Exactly solvable pieces for the mixed-spin (1/2, 1) Heisenberg model on the ruby lattice with centred squares, J = (1, 2/3, 1)

Spins 1/2 (A sites) and 1 (B sites) sit on the infinite ruby lattice with centred squares. Its 2D cell has nine sites (A1 to A6, B1 to B3), and A4(0,1) is A4 shifted by (0,1) cells. Each cell's 24 bonds form three symmetry classes:
class 1, J₁ = 1: A1–A3, A1–A5, A2–A4, A2–A6, A3–A5, A4–A6 (making triangles)
class 2, J₂ = 2/3: A1–A2, A1–A4(0,1), A2–A3(−1,0), A3–A6(0,1), A4–A5(−1,0), A5–A6 (making hexagons)
class 3, J₃ = 1: A1–B1, A1–B2, A2–B1, A2–B3(−1,0), A3–B2, A3–B3, A4–B2(0,−1), A4–B3(−1,0), A5–B1, A5–B3, A6–B1, A6–B2(0,−1) (spokes, making a connected net)
H = Σ J Sᵢ·Sⱼ counts each bond once, with ħ = 1. Bound the ground-state energy per site, e.

Decimal bounds are rounded outwards (lower ones down, upper ones up). Gaps and percentages come from the printed numbers.

Let cₖ be the mean of ⟨S·S⟩ over class k. The classes have 2/3, 2/3 and 4/3 bonds per site, so e = (2/3)c₁ + (4/9)c₂ + (4/3)c₃. An operator inequality on a small piece, averaged over its symmetry copies, constrains c₁, c₂ and c₃ in any state. Minimizing e under such constraints gives a lower bound. A piece's sites are numbered as listed, and a sum of spins shares its letter with its quantum number.

Single bonds allow −3/4 ≤ c₁, c₂ ≤ 1/4 for spins 1/2 and 1/2 and −1 ≤ c₃ ≤ 1/2 for spins 1/2 and 1, so e ≥ −13/6, with the optimum c = (−3/4, −3/4, −1).

Stars.
(a) On the three-arm star {A1, A3, B1, B2}, K = S₂+S₃+S₄ and T = S₁+K give S₁·K = (1/2)T(T+1) − (1/2)K(K+1) − 3/8, with minimum −7/4 at (K, T) = (5/2, 2) (next −5/4 at (3/2, 1), then −3/4 at (1/2, 0)). Its bonds 1–2 (class 1) and 1–3, 1–4 (class 3) give c₁ + 2c₃ ≥ −7/4, which the last optimum's −11/4 violates.
(b) On the four-arm star {A1, A2, A4(0,1), B1, B2}, K = S₂+S₃+S₄+S₅ and T = S₁+K give S₁·K = (1/2)T(T+1) − (1/2)K(K+1) − 3/8, with minimum −2 at (K, T) = (3, 5/2) (next −3/2 at (2, 3/2), then −1 at (1, 1/2)). Its bonds 1–2, 1–3 (class 2) and 1–4, 1–5 (class 3) give 2c₂ + 2c₃ ≥ −2, which the last optimum's −7/2 violates.
(c) The four-arm star {A1, A3, A5, B1, B2} has the levels of (b). Its bonds 1–2, 1–3 (class 1) and 1–4, 1–5 (class 3) give 2c₁ + 2c₃ ≥ −2, which the last optimum's −7/2 violates.
By (a), (b) and (c), e = (2/9)(c₁ + 2c₃) + (2/9)(2c₂ + 2c₃) + (2/9)(2c₁ + 2c₃) ≥ −7/18 − 4/9 − 4/9 = −23/18, now at c = (−1/4, −1/4, −3/4).

Simplices gain nothing, as c = (−1/4, −1/4, −3/4) still satisfies all 3 inequalities kept for these pieces, which aren't listed here.

Complete multipartite pieces.
(d) On the braced square {A1, B1, A2, A5}, K = S₃+S₄ and T = S₁+S₂+K give S₁·S₂ + S₁·K + S₂·K = (1/2)T(T+1) − (1/2)K(K+1) − 11/8, with minimum −2 at (K, T) = (1, 1/2) (next −1 at (0, 1/2), then −1/2 at (1, 3/2)). Its bonds 1–4 (class 1), 1–3 (class 2) and 1–2, 2–3, 2–4 (class 3) give c₁ + c₂ + 3c₃ ≥ −2, which the last optimum's −11/4 violates.
The new optimum also rests on a piece of an earlier kind.
(e) On the triangle {A1, A3, A5}, T = S₁+S₂+S₃ gives S₁·S₂ + S₁·S₃ + S₂·S₃ = (1/2)T(T+1) − 9/8, with minimum −3/4 at T = 1/2 (next 3/4 at 3/2). Its three bonds of class 1 give 3c₁ ≥ −3/4, which the last optimum's −3/4 just meets.
By (e) and (d), e = (2/27)(3c₁) + (4/9)(c₁ + c₂ + 3c₃) ≥ −1/18 − 8/9 = −17/18, now at c = (−1/4, 1/4, −2/3).

Pieces with weighted inner bonds.
(f) On the bow tie {A1, A2, B1, A4(0,1), B2}, K = S₂+S₃, L = S₄+S₅, M = K+L and T = S₁+M give 3S₁·M + S₄·S₅ + S₂·S₃ = (3/2)T(T+1) − (3/2)M(M+1) + (1/2)L(L+1) + (1/2)K(K+1) − 31/8, with minimum −5 at (K, L, M, T) = (1/2, 1/2, 1, 1/2), (1/2, 3/2, 2, 3/2) and (3/2, 3/2, 3, 5/2) (next −7/2 at (1/2, 3/2, 1, 1/2) and (3/2, 3/2, 2, 3/2)), up to swapping like groups of sites. Its bonds 1–2, 1–4 (class 2) and 1–3, 1–5, 2–3, 4–5 (class 3), counted with their weights, give 6c₂ + 8c₃ ≥ −5, which the last optimum's −23/6 satisfies.
(g) The bow tie {A1, A3, B2, A5, B1} has the levels of (f). Its bonds 1–2, 1–4 (class 1) and 1–3, 1–5, 2–3, 4–5 (class 3), counted with their weights, give 6c₁ + 8c₃ ≥ −5, which the last optimum's −41/6 violates.
(h) On the 7-site piece {A1, B1, A2, A5, B2, A3, A4(0,1)}, K = S₃+S₄, L = S₂+K, M = S₆+S₇, N = S₅+M, P = L+N and T = S₁+P give 2S₁·P + S₅·M + S₂·K = T(T+1) − P(P+1) + (1/2)N(N+1) − (1/2)M(M+1) + (1/2)L(L+1) − (1/2)K(K+1) − 11/4, with minimum −5 at (K, L, M, N, P, T) = (1, 0, 1, 1, 1, 1/2) and (1, 1, 1, 1, 2, 3/2) (next −4), up to swapping like groups of sites. Its bonds 1–4, 1–6 (class 1), 1–3, 1–7 (class 2) and 1–2, 1–5, 2–3, 2–4, 5–6, 5–7 (class 3), counted with their weights, give 4c₁ + 4c₂ + 8c₃ ≥ −5, which the last optimum's −16/3 violates.
By (f), (g) and (h), e = (1/27)(6c₂ + 8c₃) + (2/27)(6c₁ + 8c₃) + (1/18)(4c₁ + 4c₂ + 8c₃) ≥ −5/27 − 10/27 − 5/18 = −5/6, now at c = (0, 0, −5/8).

Trial states give upper bounds.
Point the spins in a plane, with A1 at 0°, A2 at 120°, A3 at 240°, A4 at 240°, A5 at 120°, A6 at 0°, B1 at 240°, B2 at 120°, B3 at 0° in every cell. Then c₁ = (1/4)cos 120°, c₂ = (1/4)cos 120° and c₃ = (1/2)cos 120°, so e ≤ −17/36 < −0.4722.
Put B1, B2 and B3 down and A1, A2, A3, A4, A5 and A6 up in every cell. Then 0 of 6, 0 of 6 and 12 of 12 bonds are antiparallel, so c = (1/4, 1/4, −1/2) and e ≤ −7/18 < −0.3888.
On each antiparallel bond, with i up and j down, now apply exp(−2iθ SˣᵢSʸⱼ), and write s = sin θ, u = cos θ. These gates commute, and a partner of spin S shortens a site's mean spin by u^(2S). Summing 2S over a site's partners gives m = 4. With g = uᵐ⁻¹, a gated bond's ⟨S·S⟩ is multiplied by gᵢgⱼ + s(gᵢ + gⱼ), and any other's by u^(2S) for each partner that its ends don't share:
  c₁ = (1/4)u⁴
  c₂ = (1/4)u⁴
  c₃ = −(1/2)u⁶ − su³
At s = 0.33, c ≈ (0.19851, 0.19851, −0.63138) and e ≤ −0.6212.
Or isolate the triangles {B1, A1, A2}, {B2, A3, A6(0,1)} and {B3(−1,0), A4, A5(−1,0)}, repeated in every cell. Rotation-averaged ground states make all other bonds vanish. On {B1, A1, A2}, K = S₂+S₃ and T = S₁+K give S₁·K + (2/3)S₂·S₃ = (1/2)T(T+1) − (1/6)K(K+1) − 3/2, with minimum −11/6 at (K, T) = (1, 0). So e ≤ (−3 × 11/6)/9 = −11/18 < −0.6111.

Each row keeps the pieces above it, except in the last column. Gaps run from the exact fractions above to the −0.6212 of the gated state, relative to its magnitude.
pieces added | inequalities kept for these pieces (the strongest for each left side) | e ≥ | gap | e ≥ from these and single bonds
single bonds | 6 | −2.1667 | 249% | −2.1667
stars | 16 | −1.2778 | 106% | −1.2778
simplices | 3 | −1.2778 | 106% | −1.2778
complete multipartite pieces | 5 | −0.9445 | 52% | −1.0556
pieces with weighted inner bonds | 68 | −0.8334 | 34% | −0.8334
The last column also rests on:
  c₁ + 2c₃ ≥ −7/4, from equal weights on the triangle {A1, A5, B1}
  c₂ + 2c₃ ≥ −7/4, from equal weights on the triangle {A1, A2, B1}
  for simplices, e = (4/27)(3c₁) + (2/9)(c₁ + 2c₃) + (4/9)(c₂ + 2c₃) ≥ −1/9 − 7/18 − 7/9 = −23/18
  for complete multipartite pieces, e = (2/9)c₁ + (4/9)(c₁ + c₂ + 3c₃) ≥ −1/6 − 8/9 = −19/18
Of the inequalities kept in all rows together, 82 aren't printed above, as no bound in the table needs them.

So −0.8334 ≤ e ≤ −0.6212. The gated state leaves slack 1.1400 in (f), 1.1400 in (g) and 1.5370 in (h). Multiplied by 1/27, 2/27 and 1/18, that is 20%, 40% and 40% of the gap of 0.2122. With e ≤ −0.6212, single bonds and the lettered inequalities force c₁ ≥ −0.250; c₂ ≥ −0.682; −0.813 ≤ c₃ ≤ −0.113.

Varying J₃ alone also uses:
  9c₁ + 4c₃ ≥ −15/4, from weights 5 (3–4) and 2 (1–3, 1–4, 2–3, 2–4) on the braced square {A5, B2, A1, A3}
  2c₁ + 4c₃ ≥ −5/2, from weights 1 (1–2, 1–3, 1–4, 1–5, 2–3, 4–5) on the bow tie {B1, A1, A5, A2, A6}
  2c₂ + 4c₃ ≥ −5/2, from weights 1 (1–2, 1–3, 1–4, 1–5, 2–3, 4–5) on the bow tie {B1, A1, A2, A5, A6}
  5c₁ + 4c₂ ≥ −11/4, from weights 2 (1–2, 1–3, 1–4, 1–5) and 1 (4–5) on the 5-site piece {A1, A2, A4(0,1), A3, A5}
  8c₁ + 8c₂ + 12c₃ ≥ −8, from weights 4 (1–2, 1–3, 1–4, 1–5, 1–6, 1–7) and 1 (2–3, 2–4, 5–6, 5–7) on the 7-site piece {A1, B1, A2, A5, B2, A3, A4(0,1)}
The bound is then a broken line:
J₃ | optimal c | e ≥
0 to 1/2 | (−1/4, −3/8, −1/4) | −1/3 − (1/3)J₃
1/2 to 31/54 | (−1/4, −3/16, −3/8) | −1/4 − (1/2)J₃
31/54 to 13/18 | (−5/24, −17/192, −15/32) | −77/432 − (5/8)J₃
13/18 to 8/9 | (−1/6, −1/12, −1/2) | −4/27 − (2/3)J₃
8/9 to 5/3 | (0, 0, −5/8) | −(5/6)J₃
5/3 to 2 | (1/4, 1/4, −3/4) | 5/18 − J₃